Fe¹⁹⁺ with a weaker or stronger exclusion principle

Fe¹⁹⁺ (nitrogen-like iron) has 7 electrons and a fixed nucleus, with H = Σᵢ(−½∇ᵢ² − 26/rᵢ) + W (continuum, nonrelativistic, atomic units), where W sums 1/rᵢⱼ over 21 pairs. Suppose that the electrons were fermions with g spin states: g = 2 is the real case, and g = 7 has the same lowest energy as bosons. Bound the lowest energy E(g) for g = 1, 2, 4, 6 and 7.

Bounds on energies and on their ratios are rounded outwards (lower ones down, upper ones up). Gaps and percentages come from the printed numbers.

Without W, shell n holds gn² particles at −338/n²:

g | shell populations | Σ 1/(2n²) | E(g) ≥
1 | 1, 4, 2 | 10/9 | −751.2
2 | 2, 5 | 13/8 | −1098.5
4 | 4, 3 | 19/8 | −1605.5
6 | 6, 1 | 25/8 | −2112.5
7 | 7 | 7/2 | −2366.0

Smearing the 7 electrons to Gaussians of width s lowers their repulsion, and their difference from a screening charge (charges q shaped like exp(−r²/a²)) has a positive Coulomb energy. Dropping that square gives Onsager's inequality W ≥ Σᵢu(rᵢ) − D, with u(r) = maxₛ[Σq erf(r/√(a² + s²))/r − 1/(√(2π)s)] and D = ΣΣqq′/√(π(a² + a′²)). That leaves independent electrons, whose lowest levels we add up. This holds for every g, with g(2l + 1) places in each level of −½∇² − 26/r + u.

For g = 1, (q, a) = (1.21, 0.085), (3.27, 0.2), (2.49, 0.53) gives D ≤ 75.97 and, per electron, the lower bounds 1s −310.35, 2s −65.59, 2p³ −63.87, 3s −26.23, 3p −25.54, so E(1) ≥ −619.32 − 75.97 ≥ −695.3. Hartree–Fock for 1s 2s 2p³ 3s 3p gives E(1) ≤ −684.1.

For g = 2, (q, a) = (1.46, 0.057), (2.2, 0.14), (3.31, 0.27) gives D ≤ 115.66 (the unrounded sum of self-energies near 14.9, 13.8, 16.2 and cross terms near 24.0, 19.8, 27.0) and, per electron, the lower bounds 1s² −298.68, 2s² −61.54, 2p³ −58.97, so E(2) ≥ −897.35 − 115.66 ≥ −1013.1. Hartree–Fock for 1s² 2s² 2p³ gives E(2) ≤ −990.3.

For g = 4, (q, a) = (1.9, 0.041), (2.16, 0.083), (2.9, 0.26) gives D ≤ 170.00 and, per electron, the lower bounds 1s⁴ −283.86, 2s³ −59.39, so E(4) ≥ −1313.61 − 170.00 ≥ −1483.7. Hartree–Fock for 1s⁴ 2s³ gives E(4) ≤ −1439.1.

For g = 6, (q, a) = (2.06, 0.035), (3.56, 0.071), (1.33, 0.22) gives D ≤ 264.32 and, per electron, the lower bounds 1s⁶ −266.19, 2s −56.46, so E(6) ≥ −1653.60 − 264.32 ≥ −1918.0. Hartree–Fock for 1s⁶ 2s gives E(6) ≤ −1847.5.

For g = 7, (q, a) = (3, 0.037), (3.95, 0.081) gives D ≤ 324.04 (the unrounded sum of self-energies near 97.0, 76.8 and a cross term near 150) and, per electron, the lower bounds 1s⁷ −257.13, so E(7) ≥ −1799.91 − 324.04 ≥ −2124.0. Hartree–Fock for 1s⁷ gives E(7) ≤ −2038.7. By hand, 7 copies of exp(−ζr) with ζ = 26 − 5 × 6/16 = 24.125 give −7ζ²/2 ≤ −2037.0.

Each gap, split by evaluating the steps in the determinant, against its exchange and self-interaction energy X (uncertified):

g | gap | gap/upper bound's size | smearing loss | dropped square | the rest | X | gap/X
1 | 11.2 | 1.6% | 4.6 | 6.5 | 0.1 | 24.4 | 0.46
2 | 22.8 | 2.3% | 11.3 | 11.2 | 0.3 | 31.1 | 0.73
4 | 44.6 | 3.1% | 22.9 | 21.2 | 0.5 | 37.6 | 1.2
6 | 70.5 | 3.8% | 34.9 | 34.8 | 0.8 | 47.5 | 1.5
7 | 85.3 | 4.2% | 41.6 | 42.7 | 1.0 | 52.2 | 1.6

Thomas–Fermi theory would make E proportional to g^(2/3), which ratios of the bounds can test.

g | (g/2)^(2/3) | E(g)/E(2), certified | that scaling is
1 | 0.630 | 0.675 to 0.703 | too small
4 | 1.587 | 1.420 to 1.499 | too large
6 | 2.080 | 1.823 to 1.937 | too large
7 | 2.305 | 2.012 to 2.145 | too large

So the exclusion principle costs Fe¹⁹⁺ between 1025.6 and 1133.7 hartree.